Lower bounds from smaller clusters, for charges (+2, +3, −1, −2, −2) of masses (3, 2, 2, 1, 1)

Five point charges move in continuous three-dimensional space, with H = Σ pᵢ²/2mᵢ + Σᵢ<ⱼ qᵢqⱼ/rᵢⱼ and ħ = 1. Particles 1 to 5 have charges +2, +3, −1, −2, −2 and masses 3, 2, 2, 1, 1. E is the bottom of the spectrum, at zero total momentum, with identical particles symmetric in space. Labels such as 13 name groups of particles. Bound E by splitting H.

Bounds are rounded outwards (lower ones down, upper ones up). Gaps, and percentages of them, come from the printed numbers.

If H is split into pieces, E is at least the sum of their ground energies. An attraction −g/r with kinetic energy νk²/2, where the momentum k is conjugate to the separation, has the ground energy −g²/(2ν). An isolated pair has ν = 1/mᵢ + 1/mⱼ:
attracting pairs | g | ν | energy alone
13 | 2 | 5/6 | −2.4
14, 15 | 4 | 4/3 | −6
23 | 3 | 1 | −4.5
24, 25 | 6 | 1.5 | −12

Drop the repulsions (12, 34, 35, 45) and divide each particle's kinetic energy equally among its attractions. Rounded down, the pairs get ν₁₃ = 0.3611; ν₁₄ = ν₁₅ = 11/18; ν₂₃ = 5/12; ν₂₄ = ν₂₅ = 2/3, so E ≥ −½[4/0.3611 + 2 × 16/(11/18) + 9/(5/12) + 2 × 36/(2/3)] ≥ −96.521. Better, particle 1 gives 0.2 to 13, 0.4 to 14 and 0.4 to 15; 2 gives 0.2 to 23, 0.4 to 24 and 0.4 to 25; 3 gives 0.4 to 13 and 0.6 to 23; 4 gives 0.4 to 14 and 0.6 to 24; 5 gives 0.4 to 15 and 0.6 to 25. Then ν₁₃ = 4/15; ν₁₄ = ν₁₅ = 8/15; ν₂₃ = 0.4; ν₂₄ = ν₂₅ = 0.8, and E ≥ −½[4/(4/15) + 2 × 16/(8/15) + 9/0.4 + 2 × 36/0.8] = −93.750.

At zero total momentum p₁ can be eliminated, and any combination Σcₙpₙ with cⱼ − cᵢ = 1 (and c₁ = 0) is conjugate to the separation of i and j. A semidefinite program picks
k₁₃ = 0.377p₂ + p₃ + 0.284p₄ + 0.284p₅, ν₁₃ = 0.411
k₁₄ = 0.45p₂ + 0.312p₃ + p₄ + 0.313p₅, ν₁₄ = 0.785
k₁₅ = 0.45p₂ + 0.312p₃ + 0.313p₄ + p₅, ν₁₅ = 0.785
k₂₃ = −0.374p₂ + 0.626p₃ − 0.127p₄ − 0.127p₅, ν₂₃ = 0.615
k₂₄ = −0.404p₂ − 0.111p₃ + 0.596p₄ − 0.149p₅, ν₂₄ = 1.131
k₂₅ = −0.404p₂ − 0.111p₃ − 0.149p₄ + 0.596p₅, ν₂₅ = 1.131
To three decimals, Σνk² is 0.832p₂² + 0.833p₃² + 1.332p₄² + 1.332p₅² + 0.666p₂·p₃ + 0.666p₂·p₄ + 0.666p₂·p₅ + 0.667p₃·p₄ + 0.667p₃·p₅ + 0.667p₄·p₅, and twice the kinetic energy is 0.833p₂² + 0.833p₃² + 1.333p₄² + 1.333p₅² + 0.667p₂·p₃ + 0.667p₂·p₄ + 0.667p₂·p₅ + 0.667p₃·p₄ + 0.667p₃·p₅ + 0.667p₄·p₅. Unrounded, the latter minus the former is positive semidefinite. So E ≥ −½[4/0.411 + 2 × 16/0.785 + 9/0.615 + 2 × 36/1.131] ≥ −64.396.

A triple can also keep part of a repulsion. Each takes a positive part of the kinetic form, which fixes its three ν (rounded here, with their shares of the isolated values; the rest of each is spent in triples that lack that pair). Its energy is at least inf (hφ)/φ for its Hamiltonian h and any φ > 0 (Barta). Here log φ is a polynomial of 255 terms in compactified distances, and Bernstein expansions verify the infimum. With optimized shares:
134 (and likewise 135): potential −0.64/r₁₃ − 0.6/r₁₄ + 0.74/r₃₄, with ν₁₃ = 0.1790 (21%), ν₁₄ = 0.1573 (12%), ν₃₄ = 0.0063 (0.42%). Its pair 14 alone would have −1.144, and the triple is above −1.1516.
145: potential −0.84/r₁₄ − 0.84/r₁₅ + 0.96/r₄₅, with ν₁₄ = 0.2227 (17%), ν₁₅ = 0.2227 (17%), ν₄₅ = 0.0213 (1.1%). Its pair 14 alone would have −1.584, and the triple is above −1.6175.
234 (and likewise 235): potential −1.155/r₂₃ − 1.08/r₂₄ + 1.26/r₃₄, with ν₂₃ = 0.2912 (29%), ν₂₄ = 0.2568 (17%), ν₃₄ = 0.0667 (4.4%). Its pair 23 alone would have −2.291, and the triple is above −2.3123.
245: potential −2.7/r₂₄ − 2.7/r₂₅ + 3.04/r₄₅, with ν₂₄ = 0.5865 (39%), ν₂₅ = 0.5865 (39%), ν₄₅ = 0.1744 (8.7%). Its pair 24 alone would have −6.215, and the triple is above −6.2844.
123: potential −0.72/r₁₃ − 0.69/r₂₃ + 0.66/r₁₂, with ν₁₃ = 0.2522 (30%), ν₂₃ = 0.2490 (25%), ν₁₂ = 0.0039 (0.47%). Its pair 13 alone would have −1.028, and the triple is above −1.2235.
124 (and likewise 125): potential −2.56/r₁₄ − 2.22/r₂₄ + 2.67/r₁₂, with ν₁₄ = 0.7382 (55%), ν₂₄ = 0.5977 (40%), ν₁₂ = 0.0231 (2.8%). Its pair 14 alone would have −4.439, and the triple is above −4.5491.
So E ≥ −2 × 1.1516 − 1.6175 − 2 × 2.3123 − 6.2844 − 1.2235 − 2 × 4.5491 ≥ −25.152.

From above, 300 correlated Gaussians give E ≤ −20.235, in ball arithmetic. Relative to that energy:
pieces | E ≥ | gap | seconds
pairs, equal shares | −96.521 | 377% | –
pairs, tuned shares | −93.750 | 363% | –
pairs, mixed momenta | −64.396 | 218% | 0.04
triples | −25.152 | 24% | 120
Thus −25.152 ≤ E ≤ −20.235, from the row for triples. Triples close 89% of the gap that pairs leave.

The rest is uncertified. The triples' own trial energies add up to −24.981, so up to about 3.5% of their gap comes from bounding them, and the rest from the splitting. With the repulsions dropped, the best triples would give about −62.0. In the Gaussian state the repulsion is 9.72 (12), 5.88 (34, 35) and 6.96 (45), or 51% of the pairs' gap of 44.161. Each triple's mean in that state exceeds its bound. The last column is the loss, relative to |E|, of the best splitting without that triple and its copies.
triple | mean | excess, over all copies | loss without it
134 (×2) | −0.6998 | 0.9036 | 6.2%
145 | −0.9627 | 0.6548 | 3.7%
234 (×2) | −1.7940 | 1.0366 | 15%
245 | −5.3866 | 0.8978 | 23%
123 | −0.8995 | 0.3240 | 1.9%
124 (×2) | −3.9995 | 1.0992 | 63%

The relaxations' optimal ⟨1/r⟩, beside the Gaussian state's:
pairs | coupling | pairs' optimum | triples' optimum | Gaussians
12 | +6 | dropped | 1.4 | 1.62
13 | −2 | 4.87 | 2.4 | 1.85
14, 15 | −4 | 5.10 | 2.5 | 2.19
23 | −3 | 4.88 | 2.4 | 1.85
24, 25 | −6 | 5.31 | 2.9 | 3.02
34, 35 | +2 | dropped | 1.0 | 1.47
45 | +4 | dropped | 1.1 | 1.74